Lowest subband of a rectangular wire with 250 meV barriers

In this cross-section the outer rectangles reach to infinity. The inner column is 3 nm wide, and the inner row is 4 nm high.

 1   2   3
 4  [5]  6
 7   8   9

Brackets mark the well material, with V = 0 and effective mass m = 0.045. Elsewhere V = 250 meV and m = 0.08. Bound the lowest level E of −∇·c∇ + V in the plane, where c = (38.1/m) meV·nm². Then bound the probabilities of some well-occupied rectangles.

Bounds, including those on probabilities, are rounded outwards (lower ones down, upper ones up). Gaps and the probabilities' ranges come from the printed bounds.

In meV and nm, c = 846.7 in the well and 476.3 outside. Motion along any one column or row costs at least that line's one-dimensional lowest level ε.

line | well widths | ε ≥
column 1, 4, 7 | no well | 250
column 2, 5, 8 | 4 nm | 107.4
column 3, 6, 9 | no well | 250
row 1, 2, 3 | no well | 250
row 4, 5, 6 | 3 nm | 136
row 7, 8, 9 | no well | 250

With ε as the potential along the other axis, and the smaller c throughout, the adiabatic bound is E ≥ 197.4 by columns and 199.3 by rows. Hard walls around a 3×4 nm rectangle give E ≤ 846.7×25π²/144 ≤ 1450.8, too high to show binding.

Hersch's method gives each shared border its own number p, and adds p∫ψ² over that border to the energy on one side and −p∫ψ² on the other, which changes nothing in total. Each rectangle then separates into intervals with these Robin coefficients at their ends (c∂ψ/∂n + pψ = 0), and E is at least the lowest rectangle's level. The table gives each interval's two coefficients and its ground state, with rounded constants and coordinates measured within the rectangle, and adds up the exact levels, each rounded down.

rectangle | x ends: ground state | y ends: ground state | level ≥
1 | (open, −95): exp(0.199x) | (−100, open): exp(−0.210y) | 250 − 19.0 − 21.0 = 210.0
2 | (95, 95): cos(0.347x − 0.52) | (−215, open): exp(−0.451y) | 250 + 57.4 − 97.1 = 210.3
3 | (−95, open): exp(−0.199x) | (−100, open): exp(−0.210y) | 250 − 19.0 − 21.0 = 210.0
4 | (open, −200): exp(0.420x) | (100, 100): cos(0.303y − 0.61) | 250 − 84.0 + 43.7 = 209.7
5 | (200, 200): cos(0.375x − 0.56) | (215, 215): cos(0.329y − 0.66) | 118.9 + 91.5 = 210.4
6 | (−200, open): exp(−0.420x) | (100, 100): cos(0.303y − 0.61) | 250 − 84.0 + 43.7 = 209.7
7 | (open, −95): exp(0.199x) | (open, −100): exp(0.210y) | 250 − 19.0 − 21.0 = 210.0
8 | (95, 95): cos(0.347x − 0.52) | (open, −215): exp(0.451y) | 250 + 57.4 − 97.1 = 210.3
9 | (−95, open): exp(−0.199x) | (open, −100): exp(0.210y) | 250 − 19.0 − 21.0 = 210.0

Hence E ≥ 209.7, set by rectangles 4 and 6. Subdividing tightens this. Each row below uses the optimal p on its grid for the lower bound, and Rayleigh–Ritz with piecewise biquadratic functions for the upper one. Those end in exponential tails.

parts per inner side | per open side | numbers p | lower | upper | gap/upper | time
1 | 1 | 12 | 210.2 | 216.4 | 2.9% | 6 ms
2 | 2 | 60 | 211.7 | 213.0 | 0.61% | 10 ms
4 | 4 | 264 | 212.08 | 212.32 | 0.11% | 30 ms
8 | 8 | 1104 | 212.213 | 212.279 | 0.031% | 0.1 s
16 | 17 | 4900 | 212.254 | 212.272 | 0.0085% | 0.6 s

Against 212.272, the adiabatic 199.3 is 6.1% too low, Hersch's 209.7 is 1.2% too low, and the hard-wall value is 6.83 times as high.

Add a potential ±v where the ground state has probability P. As a trial state it gives E(±v) ≤ E ± vP, so with E ≤ 212.272, Hersch's lower bounds on E(+v) and E(−v) confine P.

place | v | E(+v) ≥ | E(−v) ≥ | proved range of P | best trial state
5 | 5 | 214.131 | 210.256 | 37.1% to 40.4% | 38.7%
4 | 5 | 212.856 | 211.550 | 11.6% to 14.5% | 13.1%
2 | 5 | 212.631 | 211.783 | 7.1% to 9.8% | 8.5%
1 | 5 | 212.434 | 211.978 | 3.2% to 5.9% | 4.5%
the barrier | 5 | 215.256 | 209.131 | 59.6% to 62.9% | 61.3%